How many s, p, d, f and g electrons does Tb¹⁷⁺ have?

Tb¹⁷⁺ (cadmium-like terbium) has 48 electrons and a fixed nucleus, with H = Σᵢ(−½∇ᵢ² − 65/rᵢ) + W (continuum, nonrelativistic, atomic units), where W sums 1/rᵢⱼ over 1128 pairs. Let n count the electrons with orbital angular momentum l. Bound ⟨n⟩ in an exact ground state, of energy E.

Bounds are rounded outwards (lower ones down, upper ones up). The gap and percentages come from the printed numbers.

The Hartree–Fock determinant [Kr] 4d¹⁰ 4f² ³H gives E ≤ −11131. So for any number t, a lower bound L on H + tn gives, in the ground state, t⟨n⟩ ≥ L − E ≥ L + 11131. Smearing the 48 electrons to Gaussians of width s lowers their repulsion, and their difference from a screening charge (charges q shaped like exp(−r²/a²)) has a positive Coulomb energy. Dropping that square gives Onsager's inequality W ≥ Σᵢu(rᵢ) − D, with u(r) = maxₛ[Σq erf(r/√(a² + s²))/r − 1/(√(2π)s)] and D = ΣΣqq′/√(π(a² + a′²)). That leaves independent electrons, whose lowest levels we add up. At t = 0, (q, a) = (1.7, 0.023), (5.8, 0.065), (16.4, 0.17), (23.9, 0.48) gives D ≤ 3583.87 (the unrounded sum of self-energies near 50.1, 206, 631, 475 and cross terms near 161, 183, 95.4, 590, 323, 869). At a few radii, with one term for each Gaussian and the smeared electron's self-energy last, adding the terms as rounded:

r | best s | u(r) | screened charge 65 − ru
0.01 | 0.016 | 66 + 97 + 108 + 56 − 25 = 302 | 62.0
0.02 | 0.018 | 57 + 94 + 108 + 56 − 22 = 293 | 59.1
0.05 | 0.027 | 32.4 + 79.5 + 104.6 + 55.9 − 14.8 = 257.6 | 52.1
0.1 | 0.041 | 17.0 + 54.2 + 95.3 + 55.2 − 9.7 = 212.0 | 43.8
0.2 | 0.069 | 8.5 + 28.9 + 71.9 + 52.6 − 5.8 = 156.1 | 33.8
0.5 | 0.16 | 3.40 + 11.60 + 32.72 + 40.04 − 2.49 = 85.27 | 22.4
1 | 0.36 | 1.70 + 5.80 + 16.39 + 23.46 − 1.11 = 46.24 | 18.8

Lower bounds on the filled levels of −½∇² − 65/r + u are 1s² −1824.34, 2s² −308.62, 2p⁶ −296.02, 3s² −81.82, 3p⁶ −75.96, 3d¹⁰ −64.73, 4s² −28.18, 4p⁶ −25.75, 4d¹⁰ −21.30, 4f² −15.63, so E ≥ −7763.86 − 3583.87 ≥ −11348. That gap, 217 or 1.9% of the upper bound's size, gets divided by t, so t can't be small, while a large t distorts the atom.

The term tn shifts every level of one l by t, so t > 0 bounds the count from below and t < 0 from above. Each time the screening is refitted and the levels are refilled. An l that the determinant leaves empty is only lowered. The table has the best t tried from a round series, and, if that gives information, a smaller and a larger one.

l | t | L | count
s | 150 | −10590 | ≥ 3.6
s | 300 | −9992 | ≥ 3.7
s | 700 | −9190 | ≥ 2.7
s | −15 | −11495 | ≤ 24.3
s | −30 | −11726 | ≤ 19.9
s | −70 | −12711 | ≤ 22.6
p | 30 | −10927 | ≥ 6.8
p | 70 | −10492 | ≥ 9.1
p | 150 | −10012 | ≥ 7.4
p | −30 | −12096 | ≤ 32.2
p | −70 | −13375 | ≤ 32.1
p | −150 | −16618 | ≤ 36.6
d | 20 | −11091 | ≥ 2.0
d | 50 | −10791 | ≥ 6.8
d | 100 | −10699 | ≥ 4.3
d | −30 | −12099 | ≤ 32.3
d | −70 | −13299 | ≤ 31.0
d | −150 | −16223 | ≤ 34.0
f | 15000 | −11344 | ≥ −0.1 (no information)
f | −20 | −11560 | ≤ 21.5
f | −50 | −12158 | ≤ 20.6
f | −100 | −13487 | ≤ 23.6
g | −10 | −11350 | ≤ 21.9
g | −20 | −11402 | ≤ 13.6
g | −50 | −11957 | ≤ 16.6

With the s levels lowered by 30, (q, a) = (4.1, 0.035), (15.2, 0.13), (17.3, 0.36), (10.2, 2.1) gives D ≤ 2969.95 and, per electron, the lower bounds 1s² −1871.97, 2s² −355.22, 2p⁶ −312.66, 3s² −126.90, 3p⁶ −91.11, 3d¹⁰ −80.16, 4s² −69.54, 5s² −50.18, 6s² −41.67, 7s² −37.38, 4p⁶ −37.08, 8s² −35.05, 9s² −33.68, 10s² −32.81, so H + tn ≥ −8755.50 − 2969.95 ≥ −11726. Compared with t = 0, the filling has 2 more in 5s, 2 more in 6s, 2 more in 7s, 2 more in 8s, 2 more in 9s and 2 more in 10s, with 10 fewer in 4d and 2 fewer in 4f. Hence the s count is ≤ (−11726 + 11131)/(−30) ≤ 19.9.

With the p levels lowered by 70, (q, a) = (2.4, 0.026), (8.7, 0.084), (20, 0.23), (15.9, 1) gives D ≤ 3094.59 and, per electron, the lower bounds 1s² −1836.17, 2p⁶ −379.05, 2s² −321.73, 3p⁶ −158.34, 4p⁶ −104.73, 3s² −94.11, 5p⁶ −86.65, 6p⁶ −79.44, 3d¹⁰ −77.44, 7p² −76.14, so H + tn ≥ −10279.96 − 3094.59 ≥ −13375. Compared with t = 0, the filling has 6 more in 5p, 6 more in 6p and 2 more in 7p, with 2 fewer in 4s, 10 fewer in 4d and 2 fewer in 4f. Hence the p count is ≤ (−13375 + 11131)/(−70) ≤ 32.1.

With the f levels lowered by 50, (q, a) = (2.2, 0.025), (7.6, 0.079), (22.7, 0.23), (15.1, 0.71) gives D ≤ 3414.83 and, per electron, the lower bounds 1s² −1830.22, 2s² −313.82, 2p⁶ −301.53, 3s² −85.25, 3p⁶ −79.48, 3d¹⁰ −68.49, 4f¹⁴ −68.26, 5f⁶ −59.53, so H + tn ≥ −8742.36 − 3414.83 ≥ −12158. Compared with t = 0, the filling has 12 more in 4f and 6 more in 5f, with 2 fewer in 4s, 6 fewer in 4p and 10 fewer in 4d. Hence the f count is ≤ (−12158 + 11131)/(−50) ≤ 20.6.

Taking the best rows, and that each count lies between 0 and 48:

l | determinant | certified
s | 2 + 2 + 2 + 2 | 3.7 to 19.9
p | 6 + 6 + 6 | 9.1 to 32.1
d | 10 + 10 | 6.8 to 31.0
f | 2 | 0.0 to 20.6
g | 0 | 0.0 to 13.6

The lower bounds account for 19.6 of the 48 electrons, or 41%. The table shows a positive mean count for s, p and d, and leaves that open for f and g.